The mixture A₆B₄ in a one-dimensional trap, with contact forces

Six bosons A of mass 1 and four bosons B of mass 3 move in ℝ, each with p²/2m + ½mx² (ħ = ω = 1). A pair at distance r has V = 0.25δ(r) for AA, V = −δ(r) for AB and V = −0.25δ(r) for BB. E is the ground-state energy.

Bounds, including those on the pairs' levels, are rounded outwards (lower ones down, upper ones up). The gap and percentages come from the printed numbers.

The total mass is 6 + 12 = 18. Post's identity makes H − 1/2 a sum of pair terms ½wp² + ½kr² + V, with k = mm′/18 and w = (m + m′)²/(18mm′). For gδ(r) the lowest level is η√(wk), where 2Γ(¾ − η/2)/Γ(¼ − η/2) = −γ and γ = g/(w³k)^¼.
pair | number | k | w | √(wk) | γ | η | level ≥
AA | 15 | 1/18 | 2/9 | 0.1111 | 1.591 | 1.0204 | 0.1133
AB | 24 | 1/6 | 8/27 | 0.22222 | −3.897114 | −7.57741 | −1.6839
BB | 6 | 1/2 | 2/9 | 0.3333 | −0.9186 | −0.2491 | −0.0831
So E ≥ 0.5 + 15 × 0.1133 − 24 × 1.6839 − 6 × 0.0831 = −38.7127.

The internal kinetic energy of A₆ and B₄ can be reshared, since any normalized mix of pᵢ − P/N, pⱼ − P′/N′ and two species' relative momentum is conjugate to r, with P and P′ their total momenta. A share s from N bosons of total mass M gives like pairs w = 4s/M, and n unlike pairs √w = Σ√(s(N − 1)²/Mn) + √((M + M′)²/18MM′n). A gives 0.013 (was 1/3) to AA and 0.987 (was 2/3) to AB; B gives 0.733 (was 1/3) to AB and 0.267 (was 2/3) to BB (40 ms to optimize).
pair | w, rounded down | √(wk) | γ | η | level ≥
AA | 0.013 × 2/3 ≥ 0.0086666 | 0.02194 | 18.13 | 1.4391 | 0.0315
AB | [√(0.987 × 25/144) + √(0.733 × 1/32) + √(1/96)]² ≥ 0.44536 | 0.27245 | −2.87081 | −4.09114 | −1.1147
BB | 0.267 × 1/3 ≥ 0.089000 | 0.21095 | −1.82455 | −1.59703 | −0.3369
Now E ≥ 0.5 + 15 × 0.0315 − 24 × 1.1147 − 6 × 0.3369 = −27.8017.

From above take exp(−½Σar²), with a = 0.1 for AA, 1.5 for AB and 2.4 for BB. A pair has ⟨r²⟩ = (1/2)R and ⟨δ⟩ = 1/√(πR), where R is its resistance in a network of conductances a. Modes within A have stiffness 6 × 0.1 + 4 × 1.5 = 6.6 and within B have stiffness 6 × 1.5 + 4 × 2.4 = 18.6. Energies are rounded up.
pair | R | (1/4)a(1/m + 1/m′) | (1/4)kR | ⟨V⟩ | all such pairs
AA | 2/6.6 ≈ 0.3030 | 0.0500 | 0.0043 | 0.2563 | 4.6590
AB | (5/6)/6.6 + (3/4)/18.6 + 1/36.00 ≈ 0.19436 | 0.5000 | 0.0081 | −1.2797 | −18.5184
BB | 2/18.6 ≈ 0.1075 | 0.4000 | 0.0135 | −0.4301 | −0.0996
With the centre of mass, E ≤ −13.4590.

So −27.8017 ≤ E ≤ −13.4590. The gap 14.3427 is 39% of the trial state's Σ|⟨V⟩| = 37.1, and resharing closed 43% of Post's. Gaussians of the unrounded widths overshoot the reshared levels by totals of 3.5437 for AA, 9.9827 for AB and 0.7634 for BB, leaving 0.0529 for the trial state's extra kinetic energy and rounding. Attraction wins, as E is below the free 5. Without the trap this state has internal energy −14.298 or less, so some of the atoms bind by themselves.

Changing only AB gives:
V for AB | A's share to AB | Post | reshared | upper
δ(r) | 0.78 | 8.353 | 8.429 | 13.945
−0.5δ(r) | 0.931 | −8.104 | −6.450 | −1.631
−2δ(r) | 0.999 | −160.278 | −106.366 | −59.385